The mean radius and mean inverse square radius of a valence electron in Hellmann's pseudopotential, for l = 1

One particle moves in the 3D continuum with H = −½∇² + V, where V = −1/r + exp(−r/2)/(2r). Its lowest state with angular momentum l = 1 is ψ, with energy E₀. Enclose the mean radius ⟨r⟩ and the mean inverse square radius ⟨1/r²⟩, using trial functions that are r exp(−κr) times a polynomial of n terms. Bounds are rounded outwards. Widths are taken from the printed bounds; other table entries, intermediate steps and diagnostics use unrounded values.

The bound τ is rounded up, except where it multiplies another number. The table's energies E and the margin after “within” are rounded up too.

The core term is positive, so V ≥ −1/r, and the second l = 1 level is at least that Coulomb problem's, β = −1/18.

Take the radial trial function φ = g = r exp(−3r/8). Averages over the density g²r² are [rᵏ exp(−μr)] = (81/8192)(k + 4)!/(3/4 + μ)^(k + 5). Hφ = hg, with h = −1/(4r) − 9/128 + exp(−r/2)/(2r). So E = [h] = −3/64 − 9/128 + 243/20000 = −8403/80000 ≈ −0.10504, and [h²] ≈ 3/1024 + 27/4096 + 81/16384 − 81/32000 − 0.001708594 + 81/87808 ≈ 0.0111480, which before rounding leaves the variance σ² ≈ 0.00011508. By Temple and Eckart, φ's angle to ψ has tan θ ≤ τ = σ/(β − E) = 0.010727/0.049482 ≈ 0.2168.

A small angle alone does not bound an unbounded A. But expanding ⟨ψ|A|φ⟩ about either state shows that their means differ by at most τ(Δ + Δ_ψ), where Δ and Δ_ψ are the standard deviations of A in φ and ψ. For A = r, φ has ⟨A⟩ = 20/3 ≈ 6.667 and ⟨A²⟩ = 160/3, so Δ = 2.981. The gap limits ψ's spread: Aψ's excited part has the energy ½⟨A′²⟩, so Δ_ψ² ≤ ⟨A′²⟩/(2(β − E)) ≤ 3.179². So ⟨A⟩ ≤ 6.667 + 0.2168×(2.981 + 3.179) ≈ 8.003. From below, A ≥ 0 is enough (Weinhold): ⟨A⟩ ≥ ⟨ψ|A|φ⟩²/6.667 ≥ (6.667 − 0.2168×2.981)²/(6.667(1 + τ²)) ≈ 5.192.

For A = 1/r², Hardy's inequality for l = 1 gives A ≤ 8T/9. For l = 1, the kinetic energy T obeys T/2 − 1/r ≥ −1/4, so T ≤ 2(H + 1/4). The error δ = φ − ψ cos θ has ‖δ‖² ≤ τ²/(1 + τ²) = 0.0449 and, by Temple, ⟨δ|H − E₀|δ⟩ = E − E₀ ≤ σ²/(β − E) = 0.00233. So ⟨δ|T|δ⟩ ≤ 2(0.00233 + 0.0449×0.1450) ≈ 0.0177. In φ, ⟨A⟩ = 3/64 ≈ 0.04688, and since √⟨A⟩ is a norm, cos θ √⟨A⟩ in ψ is within 0.126 of 0.2165. That gives [0.008, 0.123].

Each row takes the round κ with the least τ, in a range set by a numerical estimate of ⟨r⟩, with round coefficients up to n = 2 and Ritz vectors beyond, all evaluated in exact rationals. The times leave out the search:
n | κ | ms | E | σ | τ | ⟨r⟩ in φ | in ψ | ⟨1/r²⟩ in φ | in ψ
1 | 3/8 | 0.3 | −0.105037 | 0.0107 | 0.217 | 6.667 | [5.19, 8.01] | 0.04688 | [0.008, 0.123]
2 | 1/2 | 0.7 | −0.105998 | 0.00312 | 0.0619 | 6.048 | [5.71, 6.41] | 0.05317 | [0.0377, 0.0716]
3 | 1/2 | 3 | −0.106007 | 0.00181 | 0.0359 | 5.994 | [5.80, 6.20] | 0.05364 | [0.0443, 0.0640]
4 | 1/2 | 3 | −0.106012 | 0.000204 | 0.00405 | 6.001 | [5.979, 6.024] | 0.05360 | [0.0525, 0.0548]
6 | 3/5 | 6 | −0.106012 | 0.000138 | 0.00273 | 6.000 | [5.986, 6.016] | 0.05360 | [0.0528, 0.0544]
8 | 3/5 | 9 | −0.106012 | 1.07×10⁻⁵ | 0.000213 | 6.0005 | [5.9993, 6.0017] | 0.05360 | [0.05354, 0.05367]
12 | 2/3 | 16 | −0.106012 | 1.13×10⁻⁷ | 2.24×10⁻⁶ | 6.000472 | [6.000460, 6.000485] | 0.0536032 | [0.0536026, 0.0536039]

The last intervals are 0.00042% and 0.0024% of their middles wide. Finite differences (uncertified) give ⟨r⟩ = 6.000 and ⟨1/r²⟩ = 0.05360, and the rest of the spectrum from −0.0503, so β keeps 91% of the gap. The worked φ's true tan θ is 0.13, against 0.22. For ⟨r⟩, the true Δ_ψ is 2.55, against the last row's bound of 3.15.